Five strictly correlated dipoles in a row of three model atoms

On a continuous line, the density ρ is a sum of normalized peaks, with weights 3 for exp(−|x|), 0.9 for exp(−1.5|x − 5|) and 1.1 for exp(−1.5|x − 9|). Pairs at distance d repel with w = 1/d³. V is the least mean repulsion of any plan, a joint distribution of the five positions with density ρ.

Bounds on the repulsion are rounded outwards (lower ones down, upper ones up), but the terms of a sum to the nearest. Gaps come from the printed numbers.

Let N(x) be the mean number to the left of x. For falling, convex w, Seidl's plan is optimal (Colombo, De Pascale and Di Marino): draw t uniformly from (0, 1), and put the dipoles where N(x) = t, t + 1, t + 2, t + 3 and t + 4. It keeps the count in every interval as steady as whole numbers allow. Here the dipoles' territories meet at x = −0.41, 0.41, 3.48 and 7.90.

To bound its energy, cut t into K equal slices. Since w is convex, a pair's mean repulsion in a slice is at least w at its mean distance (Jensen), and at most the chord of w there, drawn across all distances that the positions' ranges allow (w at the least, if they are unbounded). For K = 5, with the chords from unrounded positions:
t | ranges of the positions | mean positions | repulsion ≥ | ≤
0 to 0.2 | −∞ to −2.01, −0.41 to −0.22, 0.41 to 0.63, 3.48 to 4.51, 7.90 to 8.60 | −3.015, −0.312, 0.512, 4.091, 8.310 | 0.051 + 0.023 + 0.003 + 0.001 + 1.787 + 0.012 + 0.002 + 0.022 + 0.002 + 0.013 ≥ 1.91 | 2.90
0.2 to 0.4 | −2.01 to −1.32, −0.22 to −0.07, 0.63 to 0.91, 4.51 to 4.94, 8.60 to 8.94 | −1.6287, −0.1442, 0.7644, 4.7452, 8.7837 | 0.3057 + 0.0730 + 0.0039 + 0.0009 + 1.3332 + 0.0086 + 0.0014 + 0.0159 + 0.0019 + 0.0152 ≥ 1.75 | 2.48
0.4 to 0.6 | −1.32 to −0.92, −0.07 to 0.07, 0.91 to 1.32, 4.94 to 5.28, 8.94 to 9.21 | −1.11, 0.00, 1.10, 5.10, 9.07 | 0.731 + 0.093 + 0.004 + 0.001 + 0.751 + 0.008 + 0.001 + 0.016 + 0.002 + 0.016 ≥ 1.62 | 2.25
0.6 to 0.8 | −0.92 to −0.63, 0.07 to 0.22, 1.32 to 1.99, 5.28 to 5.99, 9.21 to 9.68 | −0.766, 0.144, 1.618, 5.577, 9.418 | 1.327 + 0.074 + 0.004 + 0.001 + 0.312 + 0.006 + 0.001 + 0.016 + 0.002 + 0.018 ≥ 1.76 | 2.49
0.8 to 1 | −0.63 to −0.41, 0.22 to 0.41, 1.99 to 3.48, 5.99 to 7.90, 9.68 to ∞ | −0.513, 0.311, 2.647, 6.949, 10.343 | 1.787 + 0.032 + 0.002 + 0.001 + 0.078 + 0.003 + 0.001 + 0.013 + 0.002 + 0.026 ≥ 1.94 | 2.95

Averaging over the slices, with the last upper bound standing for V in gap/V:
K | V ≥ | V ≤ | gap/V | time
1 | 0.88 | no bound | – | 0.01 s
2 | 1.62 | 11.50 | 538% | 0.02 s
5 | 1.796 | 2.614 | 45% | 0.04 s
20 | 1.833 | 1.880 | 2.6% | 0.1 s
100 | 1.83555 | 1.83745 | 0.10% | 0.7 s
500 | 1.835658 | 1.835742 | 0.0046% | 3 s

The dual certificate is the Kantorovich potential u, whose slope at x is the leftward force from the other dipoles when one is at x. With u(−∞) = 0, uncertified and from unrounded positions:
x | ρ | N(x) | the others | u′ | u
−5 | 0.010 | 0.010 | −0.4, 0.4, 3.6, 8.0 | 0.01 | 0.02
−4 | 0.027 | 0.027 | −0.4, 0.4, 3.7, 8.1 | 0.03 | 0.04
−3 | 0.075 | 0.075 | −0.3, 0.5, 4.0, 8.2 | 0.08 | 0.08
−2 | 0.20 | 0.203 | −0.2, 0.6, 4.5, 8.6 | 0.36 | 0.27
−1 | 0.55 | 0.552 | 0.0, 1.2, 5.2, 9.1 | 2.74 | 1.39
0 | 1.5 | 1.500 | −1.1, 1.1, 5.1, 9.1 | 0.02 | 6.23
1 | 0.55 | 2.449 | −1.2, 0.0, 5.0, 9.0 | −2.73 | 1.41
2 | 0.21 | 2.802 | −0.6, 0.2, 6.0, 9.7 | −0.35 | 0.30
3 | 0.11 | 2.948 | −0.5, 0.4, 7.5, 10.6 | −0.07 | 0.13
4 | 0.18 | 3.073 | −3.0, −0.3, 0.5, 8.2 | −0.02 | 0.09
5 | 0.69 | 3.441 | −1.2, 0.0, 1.0, 9.0 | −0.01 | 0.07
6 | 0.16 | 3.802 | −0.6, 0.2, 2.0, 9.7 | 0.0003 | 0.07
7 | 0.076 | 3.904 | −0.5, 0.3, 2.6, 10.2 | 0.02 | 0.08
8 | 0.19 | 4.017 | −4.5, −0.4, 0.4, 3.6 | −0.01 | 0.10
9 | 0.83 | 4.449 | −1.2, 0.0, 1.0, 5.0 | −0.01 | 0.08
10 | 0.18 | 4.877 | −0.5, 0.3, 2.4, 6.7 | −0.03 | 0.07
11 | 0.041 | 4.973 | −0.4, 0.4, 3.2, 7.7 | −0.03 | 0.04

Moving the peaks, with their shapes fixed (K = 200):
centres | V ≥ | V ≤
0, 2.5, 4.5 | 2.45360 | 2.45419
0, 3.75, 6.75 | 1.94291 | 1.94342
0, 7.5, 13.5 | 1.79350 | 1.79399
0, 10, 18 | 1.78549 | 1.78600